Lowest energy at 3/2 flux quanta per cell in a rectangular lattice with plane group p2mm

A spinless charge in the infinite plane has H = (−i∇ − A)² + V, with

V = −0.1 C₁ − 0.05 C₂
C₁ = cos y
C₂ = cos x cos y

The coordinates are the phases bᵢ·r of the cell's reciprocal basis, so ∇² = ∂x² + 0.5∂y², with energies in units of ħ²b₁²/2m. Reciprocal vectors G = (h, j) have integer entries, and |G|² = h² + 0.5j². Lengths are in units of 1/b₁. The field B = curl A is uniform, and B times the cell's area is 2π × 3/2. Bound the bottom E₀ of the spectrum.

Bounds are rounded outwards (lower ones down, upper ones up) unless marked ≈, and the factors exp(−X/2) and √(1 − exp(−X)) below are rounded up. Percentages come from the printed numbers.

The cell's area is 4π²/√0.5, so B ≈ 0.16880931, and without V the Landau levels are (2n + 1)B. Term by term, V ≥ v = −(0.1×1 + 0.05×1) = −0.15. Hence E₀ ≥ B + v ≥ 0.0188. By the diamagnetic inequality, E₀ is also at least its value with no field, which plane waves put above −0.0103. To mix the two, let K = (−i∇ − A)² ≥ B and write H = 0.8K + (0.2K + V). The bracket is at least the bottom of −0.2∇² + V, which plane waves put above −0.0409. So E₀ ≥ 0.8B − 0.0409 ≥ 0.0941, better than either.

Let P project on the lowest Landau level. It turns a wave exp(iG·r) into exp(−X/2) times a unitary, with X = |G|²/2B. These are the waves of V and V²:

wave | G² | sum of coefficients' sizes ≤ | X | exp(−X/2) ≤
C₁ | 0.5 | 1 | 1.481 | 0.477
C₂ | 1.5 | 1 | 4.44 | 0.109
C₃ = cos x | 1 | 1 | 2.96 | 0.228
C₄ = cos 2y | 2 | 1 | 5.92 | 0.052
C₅ = cos x cos 2y | 3 | 1 | 8.89 | 0.012
C₆ = cos 2x | 4 | 1 | 11.8 | 0.003
C₇ = cos 2x cos 2y | 6 | 1 | 17.8 | 0.001

So ‖PVP‖ ≤ 0.1×0.477 + 0.05×0.109 = 0.05315. Each wave leaks out of the level with amplitude √(1 − exp(−X)), so the squared coupling to higher levels is at most (0.1×0.879 + 0.05×0.995)² ≤ 0.01895. It's also at most ‖PV²P‖, and
V² = 0.005625 + 0.005 C₃ + 0.005625 C₄ + 0.005 C₅ + 0.000625 C₆ + 0.000625 C₇
makes that at most 0.005625 + 0.005×0.228 + 0.005625×0.052 + 0.005×0.012 + 0.000625×0.003 + 0.000625×0.001 ≤ 0.00712. The two blocks of H are at least B − 0.05315 ≥ 0.11565 and 3B + v ≥ 0.35642. The 2×2 matrix with that diagonal and squared coupling 0.00712 gives E₀ ≥ 0.0890, which is no improvement. From above, the level's Gaussian state damps each wave by exp(−X). Centred at (0, 0)π, where C₁ ≈ 1.00 and C₂ ≈ 1.00, it gives E₀ ≤ 0.1455.

The unitaries for (1, 0) and (0, 1) commute up to exp(±2πi × 2/3), so they reduce to 3×3 clock and shift matrices, times phases exp(iθ₁) and exp(iθ₂). Now let P keep N levels. At each θ, Ritz's method gives an upper bound. Any E < (2N + 1)B + v is a lower one if no eigenvalue falls below it on subtracting [PV²P − (PVP)²]/[(2N + 1)B + v − E] (Schur). The best state's energy is stationary in θ, so a grid of half-spacing δ misses it by at most ½Σ|V(G)|(|h| + |j|)²δ² ≈ 0.150δ², an allowance that the lower bounds include.

N | (2N + 1)B + v | E₀ ≥ | E₀ ≤ | width/(B − E₀) | allowance for θ | time
1 | 0.36 | 0.1064 | 0.1211 | 28% | 5.6×10⁻⁵ | 0.2 s
2 | 0.69 | 0.1147 | 0.1211 | 12% | 5.6×10⁻⁵ | 0.2 s
4 | 1.37 | 0.11671 | 0.11757 | 1.7% | 6.3×10⁻⁶ | 0.7 s
8 | 2.72 | 0.116871 | 0.116915 | 0.085% | 6.3×10⁻⁶ | 1.1 s
20 | 6.77 | 0.1168751 | 0.1168815 | 0.012% | 6.3×10⁻⁶ | 3.2 s

So 0.1168751 ≤ E₀ ≤ 0.1168815, and the lattice lowers the energy by between 0.0519278 and 0.0519343. The lowest level's upper bound alone finds 92% of the proved 0.0519278. At other fields:

flux quanta | B | E₀ | B − E₀
0 | 0 | [−0.0103, −0.0102] | [0.0102, 0.0103]
1 | 0.11254 | [0.0716, 0.0718] | [0.0407, 0.0410]
3/2 | 0.16880931 | [0.1168751, 0.1168815] | [0.0519278, 0.0519343]
4 | 0.45016 | [0.3713, 0.3714] | [0.0787, 0.0789]